Three strictly correlated electrons in a row of two Gaussian dots

On a continuous line, the density ρ is a sum of normalized peaks, with weights 2 for exp(−2x²) and 1 for exp(−(x − 4)²). Pairs at distance d repel with w = 1/d. V is the least mean repulsion of any plan, a joint distribution of the three positions with density ρ.

Bounds on the repulsion are rounded outwards (lower ones down, upper ones up), but the terms of a sum to the nearest. Gaps come from the printed numbers.

Let N(x) be the mean number to the left of x. For falling, convex w, Seidl's plan is optimal (Colombo, De Pascale and Di Marino): draw t uniformly from (0, 1), and put the electrons where N(x) = t, t + 1 and t + 2. It keeps the count in every interval as steady as whole numbers allow. Here the electrons' territories meet at x = 0.00 and 1.71.

To bound its energy, cut t into K equal slices. Since w is convex, a pair's mean repulsion in a slice is at least w at its mean distance (Jensen), and at most the chord of w there, drawn across all distances that the positions' ranges allow (w at the least, if they are unbounded). For K = 5, with the chords from unrounded positions:
t | ranges of the positions | mean positions | repulsion ≥ | ≤
0 to 0.2 | −∞ to −0.64, 0.00 to 0.13, 1.71 to 3.40 | −0.88, 0.06, 3.01 | 1.0638 + 0.2571 + 0.3390 ≥ 1.65 | 2.37
0.2 to 0.4 | −0.64 to −0.42, 0.13 to 0.26, 3.40 to 3.82 | −0.522, 0.193, 3.624 | 1.399 + 0.241 + 0.291 ≥ 1.93 | 2.03
0.4 to 0.6 | −0.42 to −0.26, 0.26 to 0.42, 3.82 to 4.18 | −0.33865, 0.33865, 4.00000 | 1.4765 + 0.2305 + 0.2731 ≥ 1.98 | 2.07
0.6 to 0.8 | −0.26 to −0.13, 0.42 to 0.64, 4.18 to 4.60 | −0.193, 0.522, 4.376 | 1.399 + 0.219 + 0.259 ≥ 1.87 | 1.97
0.8 to 1 | −0.13 to 0.00, 0.64 to 1.71, 4.60 to ∞ | −0.06, 0.88, 4.99 | 1.064 + 0.198 + 0.243 ≥ 1.50 | 1.88

Averaging over the slices, with the last upper bound standing for V in gap/V:
K | V ≥ | V ≤ | gap/V | time
1 | 1.75 | no bound | – | 0.01 s
2 | 1.76 | 3.42 | 92% | 0.01 s
5 | 1.786 | 2.064 | 15% | 0.02 s
20 | 1.8016 | 1.8288 | 1.5% | 0.07 s
100 | 1.80338 | 1.80577 | 0.13% | 0.3 s
500 | 1.803546 | 1.803778 | 0.013% | 1 s

The dual certificate is the Kantorovich potential u, whose slope at x is the leftward force from the other electrons when one is at x. With u(−∞) = 0, uncertified and from unrounded positions:
x | ρ | N(x) | the others | u′ | u
−1 | 0.22 | 0.046 | 0.0, 2.8 | 1.01 | 1.34
−0.5 | 0.97 | 0.317 | 0.2, 3.7 | 2.07 | 2.10
0.5 | 0.97 | 1.683 | −0.2, 4.3 | −1.95 | 2.17
1 | 0.22 | 1.955 | 0.0, 5.2 | −0.89 | 1.47
1.5 | 0.019 | 1.998 | 0.0, 6.0 | −0.39 | 1.17
2 | 0.011 | 2.002 | −1.5, 0.0 | −0.33 | 0.99
2.5 | 0.059 | 2.017 | −1.2, 0.0 | −0.23 | 0.85
3 | 0.21 | 2.079 | −0.9, 0.0 | −0.18 | 0.75
3.5 | 0.44 | 2.240 | −0.6, 0.2 | −0.15 | 0.67
4 | 0.56 | 2.500 | −0.3, 0.3 | −0.13 | 0.60
4.5 | 0.44 | 2.760 | −0.2, 0.6 | −0.11 | 0.54
5 | 0.21 | 2.921 | 0.0, 0.9 | −0.10 | 0.49
5.5 | 0.059 | 2.983 | 0.0, 1.2 | −0.09 | 0.44

Moving the peaks, with their shapes fixed (K = 200):
centres | V ≥ | V ≤
0, 2 | 2.39183 | 2.39263
0, 3 | 1.98792 | 1.98865
0, 6 | 1.6285 | 1.6297
0, 8 | 1.5432 | 1.5445